Extending a lower bound as orbitals are added: 2 electrons in 8 orbitals of aluminium trichloride with its Al–Cl4 bond stretched to 4.75 Å

Aluminium trichloride (AlCl₃, SMILES Cl[Al](Cl)Cl, with its heavy atoms numbered from the left), with its Al–Cl4 bond stretched from 2.03 to 4.75 Å. It lies in the yz plane. Bond lengths in Å: Cl1–Al, Al–Cl3 2.03. We keep 2 electrons in 8 localized RHF/6-31G orbitals, and freeze the other 62. Filled in the mean field: 1 = σ(Al–Cl4). Empty: 2 = σ*(Cl1–Al–Cl3), 3 = pz(Al), 4 = outer pz(Cl4), 5 = outer σ(Cl1–Al–Cl3), 6 = outer σ′(Al–Cl4), 7 = outer σ(Al–Cl4), 8 = px(Al). Outer orbitals lie beyond the valence shells.

Let a_p and b_p remove an up and a down electron from orbital p, and E_pq = a_p†a_q + b_p†b_q. Then H = Σ h_pq E_pq + ½ Σ (pq|rs) (E_pq E_rs − δ_qr E_ps) is defined by these rounded integrals, with h_pq = h_qp and (pq|rs) = (qp|rs) = (rs|pq). Any others are set to zero. That can drop small repulsion integrals. With that and the rounding, this H is only a model of the active space. Energies are in millihartree.
h11 = −692, h22 = −359, h33 = −282, h44 = 16, h55 = 93, h77 = −66, h88 = −315, h12 = −78, h13 = 58, h14 = −71, h15 = 6, h16 = 8, h17 = −10, h23 = 182, h24 = −24, h25 = −60, h26 = −20, h27 = −21, h34 = 46, h35 = 22, h36 = −12, h37 = −26, h45 = −24, h46 = 86, h47 = 111, h56 = 48, h57 = 2, h67 = −44
(11|11) = 375, (11|22) = 174, (11|33) = 181, (11|44) = 340, (11|55) = 134, (11|66) = 222, (11|77) = 280, (11|88) = 146, (22|22) = 274, (22|33) = 260, (22|44) = 156, (22|55) = 211, (22|66) = 192, (22|77) = 154, (22|88) = 268, (33|33) = 277, (33|44) = 163, (33|55) = 209, (33|66) = 204, (33|77) = 161, (33|88) = 259, (44|44) = 327, (44|55) = 130, (44|66) = 208, (44|77) = 265, (44|88) = 130, (55|55) = 207, (55|66) = 159, (55|77) = 124, (55|88) = 209, (66|66) = 201, (66|77) = 192, (66|88) = 190, (77|77) = 253, (77|88) = 137, (88|88) = 303
(12|12) = 54, (13|13) = 42, (14|14) = 58, (17|17) = 19, (23|23) = 47, (24|24) = 12, (25|25) = 12, (28|28) = 44, (34|34) = 14, (35|35) = 15, (36|36) = 18, (37|37) = 13, (38|38) = 15, (45|45) = 25, (46|46) = 18, (47|47) = 47, (56|56) = 21, (67|67) = 59
(11|12) = 78, (11|13) = −58, (11|14) = 71, (11|23) = −52, (11|24) = 30, (11|34) = −42, (11|45) = −61, (11|46) = 21, (11|56) = −38, (11|67) = −69, (22|12) = −39, (22|13) = 24, (22|14) = 16, (22|16) = −13, (22|23) = 15, (22|25) = −26, (22|27) = 12, (22|36) = −31, (22|37) = −30, (22|45) = 17, (22|47) = −21, (22|67) = 36, (33|12) = −38, (33|13) = 34, (33|14) = 12, (33|16) = −13, (33|25) = −16, (33|26) = 12, (33|27) = 12, (33|35) = −16, (33|36) = −32, (33|37) = −30, (33|45) = 15, (33|47) = −27, (33|67) = 42, (44|12) = 73, (44|13) = −53, (44|14) = 56, (44|23) = −42, (44|24) = 27, (44|34) = −40, (44|45) = −59, (44|46) = 24, (44|56) = −36, (44|67) = −68, (55|12) = −26, (55|13) = 15, (55|23) = 25, (55|37) = −16, (55|45) = 23, (55|47) = −17, (55|56) = 20, (55|67) = 28, (66|14) = 18, (66|23) = −24, (66|35) = −14, (66|36) = −12, (66|45) = −14, (66|47) = −19, (66|56) = −18, (77|12) = 48, (77|13) = −34, (77|14) = 34, (77|23) = −35, (77|24) = 14, (77|34) = −23, (77|45) = −40, (77|47) = 27, (77|56) = −25, (77|67) = −54, (88|12) = −55, (88|13) = 40, (88|16) = −12, (88|24) = −15, (88|25) = −19, (88|26) = 12, (88|27) = 13, (88|34) = 15, (88|35) = −15, (88|36) = −30, (88|37) = −29, (88|45) = 25, (88|46) = −13, (88|47) = −29, (88|67) = 53
(12|13) = −44, (12|14) = 27, (12|24) = 20, (12|34) = −22, (12|36) = 12, (12|37) = 13, (12|45) = −30, (12|46) = 15, (12|47) = 19, (12|56) = −12, (12|67) = −50, (13|14) = −26, (13|24) = −17, (13|34) = 16, (13|45) = 21, (13|46) = −13, (13|47) = −20, (13|67) = 43, (14|24) = 22, (14|34) = −19, (14|45) = −13, (14|67) = −23, (18|28) = −18, (23|45) = 19, (23|56) = 21, (24|67) = −17, (34|45) = 15, (34|67) = 18, (36|37) = 12, (37|67) = −13, (45|56) = 17, (45|67) = 29, (46|47) = −13, (46|67) = −13, (47|67) = −26

We have numbered the empty orbitals roughly in order of falling occupation, from a preliminary diagonalization of the whole active space. We begin with orbitals 1 to 6, dropping every term of H that has another, and then bring back the others one at a time. H, E₀, the operators and the sums over orbitals always refer to the orbitals kept so far.

E₀ is the lowest energy of this finite-basis H for 2 electrons with total spin 0. ⟨H⟩ is linear in the moments γ_pq = ⟨E_pq⟩ and Γ(pq|rs) = ⟨E_pq E_rs⟩ − δ_qr γ_ps, the spin-free one- and two-electron reduced density matrices (RDMs). As H is real, we can take the state to be real, with γ_pq = γ_qp and Γ(pq|rs) = Γ(rs|pq) = Γ(qp|sr). Minimizing ⟨H⟩ over all values of the moments that meet a chosen set of necessary conditions is a semidefinite program, and gives a lower bound (the variational 2-RDM method, or bootstrap).

Our operators are the excitations E_pq, the triplet excitations M_pq = √6 b_p†a_q, the singlet pairs S_pq = b_q a_p + b_p a_q, the triplet pairs T_pq = √6 a_q a_p, the hole pairs S† and T†, and c_p = √2 a_p and c†. The square roots only clear fractions. Averaging a state over all directions of its spin leaves γ and Γ unchanged, so we always do so, for trial states too. Then γ and Γ determine the averages of our operators' products. Normal ordering gives
⟨E_pq†E_rs⟩ = δ_pr γ_qs + Γ(qp|rs)
⟨S_pq†S_rs⟩ = Γ(pr|qs) + Γ(ps|qr)

The N-representability conditions that we impose are:
- Sum rules, two for the number of electrons and one for the total spin: Σ γ_pp = 2, Σ_r Γ(pq|rr) = γ_pq and Σ_r Γ(pr|rq) = γ_pq.
- Box bounds: 0 ≤ γ_pp ≤ 2, 0 ≤ Γ(pp|qq) ≤ 4, and any other γ is within ±1 and Γ within ±2.
- ⟨A†A⟩ ≥ 0 for each single operator A above.
- The square O†O has ⟨O†O⟩ ≥ 0 for every real combination O of the operators in a chosen basis, so that their moment matrix ⟨A†B⟩ is positive semidefinite. It has a block for each type of operator, and the constant 1 counts as type E. Complete blocks give the P (S, T), Q (S†, T†) and G (E, M) conditions. With only two electrons, P alone would already be exact.

This H is small enough to diagonalize, so we do that first. To make a trial state, we take the main kets of the exact lowest state, and optimize and round their amplitudes. This trial state, which we don't normalize, gives an upper bound. In its kets, pq creates the singlet pair a_p†b_q† + a_q†b_p†, and pp creates a_p†b_p†.
ψ = 200|11⟩ − 96|22⟩ − 93|12⟩ + 74|23⟩ + 66|13⟩ − 56|33⟩ − 17|24⟩ − 16|15⟩ + 14|34⟩ + 12|14⟩ − 12|25⟩ + 9|35⟩ − 7|16⟩ − 3|44⟩ − 3|45⟩ − 2|36⟩
Its energy is U ≈ −1089.885, and its correlation energy, counted from its first ket, is 81. The orbitals hold 1.17, 0.52, 0.29, 0.01, 0.01 and 0.00 electrons. By the gap we mean U minus the lower bound, and by a gain or loss a rise or fall of the lower bound. We also solve with complete blocks beforehand, and use that bound and E₀ to judge our progress and decide when to stop.

We start with these operators in the basis:
Complete blocks: E, M
The bound is then −1092.220.

At each step we look for single operators or small groups that would rule out the current minimizer, and shortlist them, mainly by cheap estimates that use ψ. We try each candidate by solving again, and keep the one that raises the bound most per operator. Those that we show or work through are picked afterwards: the winner, and a sample that favours large gains and violations. Choices are made before rounding, and ties or very near ties are broken arbitrarily. Gains, losses and computed bounds follow from the rounded gaps, so a very small gain or loss shows as zero. Moments, matrix entries, weights and other diagnostics are each rounded from unrounded values, so they can disagree in the last digits, or show as zero when small. Numbers are computed in floating point unless they are called proved. Proved bounds are rounded outwards, and the windows between them come from the printed numbers, as do percentages. By the minimizer we mean the optimal moments, taken near their analytic centre if they aren't unique.

In tables, O combines the new operators, and perhaps some already in the basis, so that its square has a negative average at the minimizer.

Steps 1 to 3, showing only what we keep:
step | gap | add | O | ⟨O†O⟩ | in ψ | gain
1 | 2.335 | S14, S44 | S44 + 0.7 S14 | −0.012 | 0.0013 | 1.085
2 | 1.250 | S33 | S14 + S44 + 0.4 S33 | −0.020 | 0.0078 | 0.388
3 | 0.862 | S13 | S33 + 0.8 S13 | −0.042 | 0.0004 | 0.497

With 4 operators added, the gap is 0.365. We stop here, and accept this gap against the 0.086 that complete blocks would leave. We try removing each operator in turn, and drop E24, E26, E43, E66, M54, M56, M62 and M66, which add little. The gap is then 0.383.

The sum-of-squares certificate for the conditions that we chose, rounded to rational numbers and verified in exact arithmetic, proves E₀ ≥ −1090.268.

With the trial state, we have proved −1090.268 ≤ E₀ ≤ −1089.884, a window of 0.384, or 0.47% of ψ's correlation energy. Our earlier diagonalization gave E₀ ≈ −1089.971, so the lower bound is off by 0.297 and the upper by 0.087.

Now bring back orbital 7, outer σ(Al–Cl4). That can lower E₀, so the last lower bound need not hold.

As before, we first diagonalize H, solve with complete blocks, and make a trial state:
ψ = 100|11⟩ − 49|22⟩ − 47|12⟩ + 37|23⟩ + 33|13⟩ − 28|33⟩ − 9|24⟩ − 8|15⟩ + 7|34⟩ + 6|14⟩ − 6|25⟩ + 4|35⟩ − 3|16⟩ + 2|27⟩ − 2|37⟩ − |45⟩
Its energy is U ≈ −1090.013, and its correlation energy, counted from its first ket, is 81. The orbitals hold 1.16, 0.53, 0.29, 0.01, 0.01, 0.00 and 0.00 electrons.

With the basis that we have, the bound is −6221.

No operator in the basis acts on the new orbital yet. So for as long as box bounds account for over 30% of the gap, we try whole classes of operators that do, and keep the class that gains most per operator if it closes at least a fifth of the gap. The gap is 5131.
The off-diagonal moments that lower the minimizer's energy most, relative to ψ, are Γ(11|67) = 2 (0.00 in ψ; coefficient −138 in ⟨H⟩, counting every term with this moment), Γ(44|67) = 2 (0.00 in ψ; coefficient −136 in ⟨H⟩) and γ47 = −1 (0.00 in ψ; coefficient 222 in ⟨H⟩).
add | gain
E17, E27, E37, E47, E57, E67 | 4022
E17, E27, E37, E47, E57, E67, E71, E72, E73, E74, E75, E76, E77 | 5124
E71, E72, E73, E74, E75, E76 | 4025
M17, M27, M37, M47, M57, M67 | 3627
M17, M27, M37, M47, M57, M67, M71, M72, M73, M74, M75, M76, M77 | 4990
M71, M72, M73, M74, M75, M76 | 2742
S17, S27, S37, S47, S57, S67, S77 | 1048
S17†, S27†, S37†, S47†, S57†, S67†, S77† | 123
T17, T27, T37, T47, T57, T67 | 45
T17†, T27†, T37†, T47†, T57†, T67† | 0
We keep E71, E72, E73, E74, E75 and E76.

The dual solution is a certificate: it writes ⟨H⟩ as the bound plus nonnegative terms, such as weighted squares. A term's slack is its value in ψ, so the slacks add up to the gap and show where the bound, or ψ, falls short. In a tight certificate, an operator's square can therefore have a large weight only if the operator nearly annihilates ψ. A certificate's split into squares isn't unique, so squares that we quote in different places can come from different splits.

The gap is 1106.
Slack in each block or other part of the certificate, leaving out any that rounds to zero: box bounds 972, E 127, M 7.
Off the diagonal, the energy is lowered most by Γ(67|77) = 1.80 (0.00 in ψ; coefficient −108 in ⟨H⟩), Γ(67|67) = −2 (0.00 in ψ; coefficient 59 in ⟨H⟩) and Γ(47|67) = 2 (0.00 in ψ; coefficient −52 in ⟨H⟩).
add | gain
E17, E27, E37, E47, E57, E67 | 800
E17, E27, E37, E47, E57, E67, E77 | 1099
M17, M27, M37, M47, M57, M67 | 433
M17, M27, M37, M47, M57, M67, M71, M72, M73, M74, M75, M76, M77 | 1100
M71, M72, M73, M74, M75, M76 | 369
S17, S27, S37, S47, S57, S67, S77 | 495
S17†, S27†, S37†, S47†, S57†, S67†, S77† | 84
T17, T27, T37, T47, T57, T67 | 36
T17†, T27†, T37†, T47†, T57†, T67† | 0
We keep E17, E27, E37, E47, E57, E67 and E77.

Steps 1 and 2, showing only what we keep:
step | gap | add | O | ⟨O†O⟩ | in ψ | gain
1 | 7.16 | M27 | M27 + 0.7 M11 − 0.7 M12 | −0.39 | 0.034 | 3.11
2 | 4.05 | M17 | M17 − 0.9 M24 | −0.24 | 0.026 | 0.96

If a square averages to −v at the minimizer, forcing it up to zero should raise the bound by about kv²/2, where k is its stiffness. A new operator often gains more than that, since it allows other squares too. One extra solve gives the stiffness of every square: 1/k = gᵀ(∇²Φ)⁻¹g, where g is the gradient of that average with respect to the independent moments, and Φ = −μ Σ log det is the interior-point solver's barrier, summed over the blocks and scalar inequalities, at the central path's point with μ = gap/200.

Step 3. The gap is 3.09. We try 31 candidates, and show 10.
Slack by part: E 2.19, M 0.87, S 0.03.
Off the diagonal, the energy is lowered most by Γ(14|14) = −0.05 (0.00 in ψ; coefficient 58 in ⟨H⟩), γ12 = −0.087 (−0.102 in ψ; coefficient −156 in ⟨H⟩) and Γ(11|14) = 0.036 (0.052 in ψ; coefficient 142 in ⟨H⟩).
add | lowest eigenvector of the enlarged matrix | eigenvalue −v | eigenvector's square in ψ | k | kv²/2 | gain
S11, S77 | 0.7 S77 + 0.5 S33 + 0.3 S11 + 0.3 S44 + … | −0.11 | 0.007 | 140 | 0.85 | 1.28
E24 | 0.7 E24 − 0.5 E67 + 0.4 E27 − 0.2 E37 + … | −0.028 | 0.0007 | 660 | 0.26 | 0.64
E43 | 0.6 E43 − 0.5 E76 + 0.4 E42 + 0.3 E27 + … | −0.014 | 0.0012 | 490 | 0.05 | 0.25
M71 | 0.9 M17 + 0.2 M32 − 0.2 M22 − 0.08 M71 + … | −0.022 | 0.025 | 1100 | 0.27 | 0.45
M74 | 0.5 M17 − 0.5 M74 + 0.4 M22 − 0.3 M32 + … | −0.019 | 0.010 | 310 | 0.06 | 0.36
S11 | 0.8 S44 + 0.5 S33 − 0.3 S13 + 0.3 S11 + … | −0.032 | 0.0012 | 450 | 0.23 | 0.47
S11, S22, S77 | 0.7 S77 + 0.5 S22 + 0.4 S11 + 0.3 S33 + … | −0.16 | 0.002 | 61 | 0.78 | 1.38
S77 | 0.7 S77 + 0.5 S33 + 0.4 S14 + 0.3 S13 + … | −0.033 | 0.0002 | 400 | 0.22 | 0.61
T12, T36, T37 | 0.7 T12 − 0.5 T37 − 0.5 T36 | −0.046 | 0 | 210 | 0.22 | 0.27
T27, T46 | 0.7 T27 − 0.7 T46 | −0.024 | 0 | 530 | 0.15 | 0.20
We keep S11 and S77.

Step 4. The gap is 1.805. We try 30 candidates, and show 10.
Slack by part: E 0.95, M 0.65, S 0.21.
(a) The minimizer has Γ(25|25) = −0.011 (0.000 in ψ; coefficient 12 in ⟨H⟩), Γ(15|15) = −0.017 (0.000 in ψ; coefficient 0 in ⟨H⟩), Γ(22|22) = 0.195 (0.208 in ψ), Γ(11|11) = 0.88, Γ(12|12) = −0.411 and Γ(55|55) = 0. For O = S55 + 0.8 S22 + 0.4 S11,
⟨O†O⟩ = 2Γ(55|55) + 1.28Γ(22|22) + 0.32Γ(11|11) + 3.2Γ(25|25) + 1.6Γ(15|15) + 1.28Γ(12|12) = 0.000 + 0.250 + 0.282 − 0.035 − 0.027 − 0.526 = −0.056, against 0.0001 in ψ.
Adding S22 and S55 would give the enlarged matrix the lowest eigenvalue −0.038, whose eigenvector's square has stiffness 170, which suggests a gain of 0.12. They gain 0.235, and separately they gain 0.095 and 0.133.
(b) The minimizer has Γ(24|76) = 0.013 (0.000 in ψ; coefficient −34 in ⟨H⟩) and Γ(24|72) = −0.007 (−0.002 in ψ; coefficient 0 in ⟨H⟩). For A = E24, B = E67, C = E27 and D = E21,
⟨A†A⟩ = γ44 + Γ(24|42) = 0.024
⟨A†B⟩ = Γ(24|76) = 0.013, ⟨B†B⟩ = γ77 + Γ(67|76) = 0.003
⟨A†C⟩ = γ47 + Γ(24|72) = −0.012, ⟨B†C⟩ = Γ(27|76) = 0.000, ⟨C†C⟩ = γ77 + Γ(27|72) = 0.003
⟨A†D⟩ = γ14 + Γ(12|24) = 0.14, ⟨B†D⟩ = Γ(12|67) = 0.00, ⟨C†D⟩ = γ17 + Γ(12|27) = −0.01, ⟨D†D⟩ = γ11 + Γ(12|21) = 1.35
So O = A − 0.9B + 0.8C − 0.1D has ⟨O†O⟩ = −0.027, against 0.0035 in ψ.
Adding E24 would give eigenvalue −0.018 and stiffness 710, so we expect 0.12. It gains 0.333.
Gains from other candidates: M47 → 0.241; M62 → 0.013; M71 → 0.153; S22 → 0.095; S46 → 0.052; S47 → 0.052; S55 → 0.133; T12 and T27 → 0.177.
We keep E24, which moves an electron from outer pz(Cl4) to σ*(Cl1–Al–Cl3). Since E24 takes an electron from the nearly empty outer pz(Cl4), it nearly annihilates ψ, and its square averages to only 0.021 there. The new certificate has E24 in the square of E24 + 0.59 E27 − 0.5 E67 − 0.45 E76 + …, with weight 28, and its cross terms with E24 supply −28 of the coefficient −34 of Γ(24|76) in ⟨H⟩.

Step 5. The gap is 1.472. We try 30 candidates, and show 13.
(a) The minimizer has Γ(26|36) = 0.010 (0.000 in ψ; coefficient 0 in ⟨H⟩). For A = E26, B = E63 and C = E62,
⟨A†A⟩ = γ66 + Γ(26|62) = 0.002
⟨A†B⟩ = Γ(26|36) = 0.0098, ⟨B†B⟩ = γ33 + Γ(36|63) = 0.290
⟨A†C⟩ = Γ(26|26) = 0, ⟨B†C⟩ = γ23 + Γ(26|63) = −0.384, ⟨C†C⟩ = γ22 + Γ(26|62) = 0.515
So O = A − 0.8B − 0.6C has ⟨O†O⟩ = −0.011, against 0.0011 in ψ.
Adding E26 would give eigenvalue −0.0087 and stiffness 0.017, so we expect less than 0.001. It gains 0.145.
(b) The minimizer has Γ(15|15) = −0.018 (0.000 in ψ; coefficient 0 in ⟨H⟩), Γ(35|35) = −0.005 (0.000 in ψ; coefficient 15 in ⟨H⟩), Γ(11|11) = 0.88, Γ(13|13) = −0.243, Γ(33|33) = 0.069 and Γ(55|55) = 0. For O = S55 + 0.9 S33 + 0.3 S11,
⟨O†O⟩ = 2Γ(55|55) + 1.62Γ(33|33) + 0.18Γ(11|11) + 3.6Γ(35|35) + 1.2Γ(15|15) + 1.08Γ(13|13) = 0.000 + 0.112 + 0.158 − 0.018 − 0.022 − 0.262 = −0.032, against 0.0040 in ψ.
Adding S55 would give eigenvalue −0.018 and stiffness 470, so we expect 0.076. It gains 0.115.
Gains from other candidates: M37 → 0.101; M62 → 0.004; M71 → 0.130; M72 → 0.133; M73 → 0.129; M75 → 0.143; S23 and S55 → 0.138; S25 → 0.075; S46 → 0.034; S67 → 0.043; T13, T36 and T37 → 0.196.
We keep E26, which moves an electron from outer σ′(Al–Cl4) to σ*(Cl1–Al–Cl3). Since E26 takes an electron from the nearly empty outer σ′(Al–Cl4), it nearly annihilates ψ, and its square averages to only 0.0008 there. The new certificate has E26 in the square of E36 − 0.87 E26 + 0.64 E27 − 0.3 E33 + …, with weight 35, and its cross terms with E26 supply 19 of the coefficient 24 of Γ(26|33) in ⟨H⟩.

Step 6. The gap is 1.327. We try 30 candidates, and show 6.
Terms with most slack, taking at most one from each block: the square of E36 + 0.52 E37 − 0.37 E27 + 0.27 + … with weight 93 has 0.25; the square of M14 − 0.69 M25 − 0.56 M11 + 0.51 M44 + … with weight 29 has 0.19; the square of S44 + 0.93 S14 + 0.93 S77 + 0.27 S33 + … with weight 34 has 0.13.
Off the diagonal, the energy is lowered most by Γ(14|14) = −0.016 (0.000 in ψ; coefficient 58 in ⟨H⟩), Γ(13|14) = 0.070 (0.061 in ψ; coefficient −52 in ⟨H⟩), Γ(17|17) = −0.024 (0.000 in ψ; coefficient 19 in ⟨H⟩) and Γ(12|13) = 0.325 (0.320 in ψ; coefficient −88 in ⟨H⟩).
add | eigenvector | −v | in ψ | k | kv²/2 | gain
M71 | 0.6 M17 + 0.3 M11 − 0.3 M27 − 0.03 M71 + … | −0.0032 | 0.0046 | 14000 | 0.072 | 0.120
M74 | 0.6 M27 − 0.5 M17 − 0.3 M33 + 0.2 M74 + … | −0.0017 | 0.0024 | 23000 | 0.033 | 0.060
M75 | 0.4 M12 − 0.3 M13 − 0.3 M17 − 0.3 M75 + … | −0.0034 | 0.0027 | 9800 | 0.057 | 0.104
S22, S55 | 0.7 S55 + 0.6 S22 + 0.3 S11 + 0.3 S33 + … | −0.034 | <0.0001 | 160 | 0.092 | 0.173
S45 | 0.7 S45 + 0.6 S13 − 0.2 S11 − 0.1 S14 + … | −0.012 | <0.0001 | 990 | 0.071 | 0.097
S55 | 0.7 S55 + 0.6 S33 + 0.2 S11 + 0.05 S44 + … | −0.017 | 0.0003 | 440 | 0.064 | 0.106
We keep M71, which moves an electron from σ(Al–Cl4) to outer σ(Al–Cl4) and flips its spin.

With 20 operators added, the gap is 1.207. We stop here, and accept this gap against the 0.464 that complete blocks would leave. We try removing each operator in turn, and drop E75, M53 and M64, which add little. The gap is then 1.237.

The sum-of-squares certificate for the conditions that we chose, rounded to rational numbers and verified in exact arithmetic, proves E₀ ≥ −1091.250.

With the trial state, we have proved −1091.250 ≤ E₀ ≤ −1090.012, a window of 1.238, or 1.5% of ψ's correlation energy. Our earlier diagonalization gave E₀ ≈ −1090.477, so the lower bound is off by 0.773 and the upper by 0.465.

Now bring back orbital 8, px(Al).

As before, we first diagonalize H, solve with complete blocks, and make a trial state:
ψ = 500|11⟩ − 240|22⟩ − 230|12⟩ + 185|23⟩ + 164|13⟩ − 141|33⟩ − 45|24⟩ − 40|15⟩ + 37|34⟩ − 31|25⟩ + 28|14⟩ + 22|35⟩ − 15|16⟩ + 10|27⟩ − 9|37⟩ − 7|36⟩ − 7|44⟩ − 7|45⟩ − 6|77⟩ + 4|26⟩
Its energy is U ≈ −1090.438, and its correlation energy, counted from its first ket, is 81. The orbitals hold 1.16, 0.52, 0.29, 0.01, 0.01, 0.00, 0.00 and 0.00 electrons, each rounded separately.

With the basis that we have, the bound is −2242.

The gap is 1152.
Terms with most slack: 96(2 + Γ(67|88)) has 191; 67(2 − Γ(45|66)) has 133.
Off the diagonal, the energy is lowered most by Γ(67|88) = −2 (0.00 in ψ; coefficient 106 in ⟨H⟩), Γ(36|88) = 2 (0.00 in ψ; coefficient −60 in ⟨H⟩) and Γ(37|88) = 2 (0.00 in ψ; coefficient −58 in ⟨H⟩).
add | gain
E18, E28, E38, E48, E58, E68, E78 | 371
E18, E28, E38, E48, E58, E68, E78, E81, E82, E83, E84, E85, E86, E87, E88 | 1146
E81, E82, E83, E84, E85, E86, E87 | 297
M18, M28, M38, M48, M58, M68, M78 | 730
M18, M28, M38, M48, M58, M68, M78, M81, M82, M83, M84, M85, M86, M87, M88 | 1141
M81, M82, M83, M84, M85, M86, M87 | 868
S18, S28, S38, S48, S58, S68, S78, S88 | 935
S18†, S28†, S38†, S48†, S58†, S68†, S78†, S88† | 513
T18, T28, T38, T48, T58, T68, T78 | 436
T18†, T28†, T38†, T48†, T58†, T68†, T78† | 0
We keep M81, M82, M83, M84, M85, M86 and M87.

The gap is 283.8.
Terms with most slack: 44(2 + Γ(28|28)) has 88; 36(2 − Γ(18|28)) has 72.
Off the diagonal, the energy is lowered most by Γ(28|28) = −2 (0.00 in ψ; coefficient 44 in ⟨H⟩), Γ(18|28) = 2 (0.00 in ψ; coefficient −36 in ⟨H⟩) and Γ(12|88) = 0.53 (0.00 in ψ; coefficient −110 in ⟨H⟩).
add | gain
E18, E28, E38, E48, E58, E68, E78 | 27.5
E18, E28, E38, E48, E58, E68, E78, E81, E82, E83, E84, E85, E86, E87, E88 | 278.1
E81, E82, E83, E84, E85, E86, E87 | 14.5
M18, M28, M38, M48, M58, M68, M78 | 268.0
M18, M28, M38, M48, M58, M68, M78, M88 | 273.0
S18, S28, S38, S48, S58, S68, S78, S88 | 99.5
S18†, S28†, S38†, S48†, S58†, S68†, S78†, S88† | 0.0
T18, T28, T38, T48, T58, T68, T78 | 71.5
T18†, T28†, T38†, T48†, T58†, T68†, T78† | 0.0
We keep M18, M28, M38, M48, M58, M68 and M78.

Step 1. The gap is 15.78. We try 29 candidates, and show 10.
Slack by part: E 6.6, M 8.7, S 0.5.
Terms with most slack: the square of M28 − 0.71 M38 − 0.68 M78 + 0.51 M84 + … with weight 11 has 6.3; the square of E36 − 0.89 E33 + 0.88 E37 + 0.7 E12 + … with weight 21 has 2.5.
add | eigenvector | −v | in ψ | k | kv²/2 | gain
E66 | 0.7 E66 + 0.4 E37 − 0.3 E27 + 0.2 E73 + … | −0.47 | 0.060 | 89 | 10 | 11.09
E88 | 0.7 E88 − 0.4 E37 + 0.3 E27 − 0.2 E73 + … | −0.37 | 0.057 | 130 | 8.9 | 11.09
M47 | 0.6 M47 + 0.4 M44 − 0.3 M46 + 0.3 M55 + … | −0.095 | 0.0021 | 160 | 0.72 | 1.26
M76 | 0.7 M76 − 0.5 M36 + 0.4 M26 − 0.1 M33 + … | −0.64 | 0.003 | 40 | 8.2 | 9.07
M77 | 0.6 M77 − 0.4 M13 + 0.3 M33 − 0.3 M27 + … | −0.13 | 0.009 | 170 | 1.4 | 3.19
S22, S88 | 0.7 S88 + 0.4 S22 + 0.4 S33 + 0.3 S13 + … | −0.46 | 0.002 | 100 | 11 | 6.81
S23 | 0.7 S23 − 0.4 S13 − 0.4 S77 − 0.2 S33 + … | −0.073 | 0.0009 | 250 | 0.67 | 0.90
S88 | 0.7 S88 + 0.6 S33 + 0.3 S13 + 0.2 S77 + … | −0.30 | 0.012 | 200 | 9.0 | 2.26
T36, T67 | 0.7 T36 − 0.7 T67 | −0.28 | 0 | 150 | 5.9 | 6.72
T38, T78 | 0.7 T38 − 0.7 T78 | −0.44 | 0 | 30 | 2.9 | 3.85
We keep E66, which counts the electrons in outer σ′(Al–Cl4). The new certificate has E66 in the square of E44 + 0.89 E66 − 0.62 E67 − 1.04 + …, with weight 71, and its cross terms with E66 supply −78 of the coefficient −88 of γ67 in ⟨H⟩.

Step 2. The gap is 4.69. We try 30 candidates, and show 6.
Slack by part: E 0.71, M 3.95, S 0.03.
Terms with most slack: the square of M28 − 0.61 M38 − 0.47 M18 − 0.28 M82 + … with weight 21 has 3.4.
Off the diagonal, the energy is lowered most by Γ(28|28) = −0.09 (0.00 in ψ; coefficient 44 in ⟨H⟩), γ12 = −0.083 (−0.103 in ψ; coefficient −156 in ⟨H⟩) and γ13 = 0.035 (0.058 in ψ; coefficient 116 in ⟨H⟩).
add | eigenvector | −v | in ψ | k | kv²/2 | gain
E75 | 0.7 E75 − 0.5 E27 + 0.4 E37 + 0.1 E17 + … | −0.019 | 0.0007 | 0.55 | <0.01 | 0.02
M47 | 0.7 M47 + 0.4 M44 + 0.3 M55 − 0.2 M46 + … | −0.0058 | 0.00044 | 860 | 0.01 | 0.08
M75 | 0.8 M27 + 0.6 M75 − 0.1 M26 − 0.09 M22 + … | −0.038 | 0.0076 | 2.4 | <0.01 | 0.08
S22, S88 | 0.7 S88 + 0.5 S22 + 0.3 S13 + 0.3 S33 + … | −0.22 | <0.001 | 140 | 3.4 | 3.74
S88 | 0.7 S88 + 0.6 S33 + 0.4 S13 + 0.08 S77 + … | −0.13 | 0.001 | 460 | 3.9 | 3.56
T12, T36, T37 | 0.7 T12 − 0.5 T37 − 0.5 T36 | −0.049 | 0 | 190 | 0.23 | 0.32
We keep S88, which takes a singlet pair from px(Al).

Steps 3 to 6, showing only what we keep:
step | gap | add | O | ⟨O†O⟩ | in ψ | gain
3 | 1.127 | S22 | S88 + 0.8 S22 + 0.4 S11 | −0.017 | 0.0004 | 0.177
4 | 0.950 | S55 | S55 + 0.8 S22 + 0.4 S11 | −0.052 | 0.0004 | 0.121
5 | 0.829 | M72 | (no short one found with round coefficients and a sizeable violation) | – | – | 0.102
6 | 0.727 | T12, T36, T37 | T12 − 0.8 T37 − 0.6 T36 | −0.070 | 0 | 0.232

With 22 operators added, the gap is 0.495. We stop here, and accept this gap against the 0.084 that complete blocks would leave. We try removing each operator in turn, and drop 9 that add little. We keep these, with a gap of 0.508:
Block E: all but E18, E28, E38, E43, E48, E57, E58, E68, E75, E78, E81, E82, E83, E84, E85, E86, E87 and E88
Block M: all but M37, M47, M48, M53, M54, M56, M57, M58, M62, M64, M66, M67, M68, M73, M74, M75, M76, M77, M78, M81, M85, M86, M87 and M88
Block S: S11, S13, S14, S22, S33, S44, S55, S77, S88
Block T: T12, T36, T37

The sum-of-squares certificate for the conditions that we chose, rounded to rational numbers and verified in exact arithmetic, proves E₀ ≥ −1090.946. These are some of its main squares:
weight | operator | slack
195 | E44 + 0.7 E11 + 0.7 E77 − 1.1 + … | 0.03
84 | M14 + 0.36 M44 − 0.16 M11 + 0.15 M46 + … | 0.05
46 | M12 − 0.47 M55 − 0.45 M11 − 0.39 M32 + … | 0.01
43 | M13 + 0.46 M23 − 0.28 M44 + 0.28 M55 + … | 0.02
38 | M27 − 0.48 M26 + 0.3 M24 − 0.22 M17 + … | 0.02
To see why M14 and M11 go together, note that M14|24⟩ = M11|12⟩. These kets have amplitudes −45 and −230 in ψ, so they cancel in M14 − 0.2 M11. Its square averages to 0.0020 in ψ, against 0.037 for M14 alone.
Note that M11|12⟩ = M12|22⟩. These kets have amplitudes −230 and −240 in ψ, so they cancel in M11 − 0.96 M12. Its square averages to 0.061 in ψ, against 0.87 for M11 alone.

With the trial state, we have proved −1090.946 ≤ E₀ ≤ −1090.438, a window of 0.508, or 0.63% of ψ's correlation energy. Our earlier diagonalization gave E₀ ≈ −1090.522, so the lower bound is off by 0.424 and the upper by 0.084.

Here is a summary, with the gaps that complete blocks would leave, alone and with the T1 and T2 conditions (⟨O†O + OO†⟩ ≥ 0 for every cubic O):
orbitals | operators kept | gap | with P, Q and G | with T1 and T2 too
6 | 69 | 0.383 | 0.086 | 0.086
7 | 86 | 1.237 | 0.464 | 0.464
8 | 99 | 0.508 | 0.084 | 0.084